⁴³Sc in the f7/2–p3/2–p1/2–f5/2 shell model with pairing and quadrupole forces, spin 7/2

⁴³Sc is modelled as one proton and two neutrons outside an inert ⁴⁰Ca core, in the finite basis of the orbits 0f7/2, 1p3/2, 1p1/2 and 0f5/2 at ε = 0, 2.1, 4 and 6.5 MeV. They interact only through isovector pairing of time-reversed states, with G = 0.3 MeV (so that a J = 0 pair in one orbit gains (j + ½)G), and the force −0.06 MeV·(r₁r₂/b²)² P₂(cos θ₁₂) between distinct nucleons, for oscillator orbitals of length b. Bound E, the lowest of the 88 levels with spin I = 7/2.

After allowing for any numerical error, bounds are rounded outwards (lower ones down, upper ones up). Gaps come from the printed numbers, and each set of other percentages is rounded to sum to 100%, counting any unlisted rest.

Some diagonal elements of the interaction V, in MeV:
f7/2–f7/2, J = 0…7: −1.49, −0.23, −0.14, −0.01, 0.10, 0.15, 0.10, −0.14
f7/2–p3/2, J = 2…5: −0.17, 0.03, 0.24, −0.30 (T = 0) and −0.18, 0.09, 0.06, 0.14 (T = 1)
p3/2–p3/2, J = 0…3: −0.84, −0.05, 0.15, −0.05
Between J = 0 pairs in f7/2, p3/2, p1/2, f5/2, V ≈ [−1.49, −1.15, −0.60, −1.08; −1.15, −0.84, −0.77, −0.79; −0.60, −0.77, −0.30, −0.81; −1.08, −0.79, −0.81, −1.18].

Average over all determinants of protons (f7/2)¹, neutrons (f7/2)². Pair counts times means of the unrounded V, isospin 0 then 1, are (9/8)·(−0.032) + 1.875·(−0.002) for f7/2–f7/2. With Σε = 0, this centroid, taken without regard to spin, is −0.04.

H is the sum over 3 pairs of V + (ε₁ + ε₂)/2, whose lowest eigenvalues, with their (J, T), are at least −2.291 (0, 1), −0.270 (1, 0), −0.171 (2, 1) and −0.136 (7, 0). So E ≥ 3·(−2.291) ≥ −6.88.

Minimizing ⟨H⟩ over two-body density matrices that obey necessary conditions gives a lower bound. Coupled to good angular momentum, the matrix has 195 entries, with ⟨I²⟩ = 63/4 (which fixes the spin only on average) and ⟨T²⟩ ≥ 3/4. D, Q and G require ⟨O†O⟩ ≥ 0 for O = aa, a†a† and a†a, and T1 and T2 require ⟨O†O + OO†⟩ ≥ 0 for a†a†a† and a†a†a, in blocks labelled by the rank and isospin of O. Where a row's optimum clearly violates a block not yet imposed, one is named.
conditions | blocks, largest size | E ≥ | gap | violated eigenvalue | time
D | 14, 8 | −4.64 | 108% | G(1, 0): −0.041 | 80 ms
DQ | 28, 8 | −4.64 | 108% | G(1, 0): −0.041 | 0.2 s
DG | 30, 13 | −3.36 | 50% | T2(7/2, 1/2): −0.042 | 0.3 s
DQG | 44, 13 | −3.36 | 50% | T2(7/2, 1/2): −0.042 | 0.4 s
+T1 | 63, 61 | −3.36 | 50% | T2(7/2, 1/2): −0.042 | 3 s
+T2 | 84, 183 | −3.02 | 35% | – | 40 s
From above, diagonalization (267 states, 30 ms) gives −2.25. So −3.02 ≤ E ≤ −2.25 MeV, with the lower bound from the +T2 row, whose own certificate isn't printed. Gaps to that upper bound are shares of 2.21 MeV, the trial state's gain below the centroid.

In the trial state, the DQG certificate's squares make up its gap of 1.11 MeV (G 73%, D 27%). Of its 16 G blocks, these matter most. Listed, from unrounded values, are the lowest eigenvalue at the DQ optimum, the MeV lost if the block is dropped, its squares' value in the trial state, and the main transitions in its leading square.
block | eigenvalue | loss | value | transitions
(5, 0) | −0.04 | 0.050 | 0.40 | 70% f5/2→f7/2, 19% f5/2→f5/2, 9% f7/2→f7/2
(7, 0) | −0.03 | 0.040 | 0.20 | 100% f7/2→f7/2
(3, 0) | −0.04 | 0.018 | 0.11 | 44% f5/2→f7/2, 17% f5/2→p1/2, 14% p3/2→f7/2
(2, 0) | −0.04 | 0.011 | 0.03 | 54% f5/2→f7/2, 18% p1/2→p3/2, 17% p3/2→f7/2
(4, 0) | −0.04 | 0.0066 | 0.06 | 76% f5/2→f7/2, 17% p1/2→f7/2

The orbits' occupations (uncertified), and the number of pairs in the fullest J = 0 isotriplet:
optimum | f7/2 | p3/2 | p1/2 | f5/2 | pairs
DQ | 2.53 | 0.33 | 0.06 | 0.07 | 1.97
DQG | 2.73 | 0.22 | 0.03 | 0.03 | 1.57
+T1 | 2.73 | 0.22 | 0.03 | 0.03 | 1.57
+T2 | 2.77 | 0.18 | 0.02 | 0.03 | 1.42
diagonalization | 2.84 | 0.13 | 0.02 | 0.02 | 1.09

The lowest level of each of these spins, with the same H, has these two lower bounds and upper bound:
I | DQG | +T2 | E ≤
1/2 | −3.40 | −3.28 | −0.05
3/2 | −3.40 | −3.24 | −0.44
5/2 | −3.39 | −3.16 | −0.22
7/2 | −3.36 | −3.02 | −2.25
9/2 | −3.30 | −2.79 | −0.37
11/2 | −3.00 | −2.48 | −0.25
13/2 | −2.50 | −2.09 | −0.04
These figures can't order I = 1/2, 3/2, 5/2, 9/2 or 11/2 against I = 7/2. Above the I = 7/2 level, I = 13/2 lies at 0.16 to 2.98 MeV.